An image state outside a metal in a pressing field

The image charge is 1, and its plane lies β = 0.5 behind the wall, so v = 0.25/(z + 0.5). In atomic units H = −½ d²/dz² + V on the continuum z > 0, with a hard wall at 0 and V = −v + 0.0005z. Enclose E, the third level.

Bounds are rounded outwards (lower ones down, upper ones up), and coefficients so as to lower each tangent and raise the parabola. Gaps and percentages come from the printed numbers.

Near 0, v ≈ 0.5 − z, and far out v ≈ 0.25/z − 0.125/z². Since V ≥ −0.25/z, the Coulomb level with two nodes, n = 3, gives E ≥ −0.25²/(2·3²) = −1/288. V is convex in 1/z, so it lies above its tangent at z = 20, 0.0197 − 0.438/z. Hence E ≥ 0.0197 − 0.438²/(2·3²) ≥ 0.00904. V is concave in z², so it lies below the parabola −0.00176 + 0.000009977z² that touches at z = 35. Its frequency is ω = √0.000019954, so E ≤ −0.00176 + 5.5ω ≤ 0.02281.

Some values, each from the unrounded v:
z | z·v | V | tangent | parabola
0.9 | 0.161 | −0.178 | −0.467 | −0.00175
3 | 0.214 | −0.0699 | −0.126 | −0.00167
7 | 0.233 | −0.0298 | −0.0429 | −0.00127
10 | 0.238 | −0.0188 | −0.0241 | −7.62e-4
20 | 0.244 | −0.00220 | −0.00220 | 0.00223
30 | 0.246 | 0.00680 | 0.00510 | 0.00722
40 | 0.247 | 0.0138 | 0.00875 | 0.0142
70 | 0.248 | 0.0315 | 0.0134 | 0.0471
100 | 0.249 | 0.0475 | 0.0153 | 0.0980

Temple's E ≥ ⟨H⟩ − variance/(ρ − ⟨H⟩) needs a floor ρ under all but three levels. The tangent at z = 27, with n = 4, gives 0.02683 − 0.6055²/(2·4²) ≥ 0.01537, which is below E. Counting nodes in a staircase below V gives ρ = 0.02355.

Lehmann's and Ritz's bounds from z (1 + αz)exp(−αz), with a geometric sequence of α chosen afresh in each row. The moments (uncertified) are Ritz's, and the variance is that of the mixture with the highest Temple bound. Gaps are relative to the last ⟨v⟩.
functions | first α | ratio | ⟨z⟩ | ⟨v⟩ | variance | lower | upper | gap/⟨v⟩ | seconds, given the α
3 | 0.12 | 1.3 | 35.9 | 0.0107 | 1.6e-5 | 0.0142 | 0.0166 | 0.19 | 0.02
4 | 0.1 | 1.2 | 32.6 | 0.0117 | 1.2e-5 | 0.0145 | 0.0159 | 0.11 | 0.02
5 | 0.08 | 1.2 | 31.0 | 0.0124 | 1.2e-5 | 0.0146 | 0.0158 | 0.094 | 0.02
7 | 0.2 | 1.2 | 29.2 | 0.0132 | 2.0e-6 | 0.01546 | 0.01562 | 0.013 | 0.02
10 | 0.2 | 1.2 | 30.0 | 0.0128 | 2.6e-7 | 0.015553 | 0.015572 | 0.0015 | 0.03
14 | 0.1 | 1.2 | 29.9 | 0.0128 | 9.8e-9 | 0.0155680 | 0.0155692 | 9.4e-5 | 0.05
19 | 0.1 | 1.2 | 29.9 | 0.0128 | 3.6e-10 | 0.015569091 | 0.015569128 | 2.9e-6 | 0.07

So 0.015569091 ≤ E ≤ 0.015569128. Half of the variance comes from z < 32 with three functions, and from z < 67 with 19. Relative to ⟨v⟩, the earlier lower bounds fall short of the best upper one by 149% (Coulomb) and 51% (tangent).

Varying β:
β | tangent | parabola | lower | upper
0.175 | 0.00885 | 0.02275 | 0.014825 | 0.014834
0.35 | 0.00895 | 0.02279 | 0.015259 | 0.015264
0.5 | 0.00904 | 0.02281 | 0.015569 | 0.015570
0.7 | 0.00915 | 0.02286 | 0.015919 | 0.015921
1.4 | 0.00952 | 0.02298 | 0.016851 | 0.016852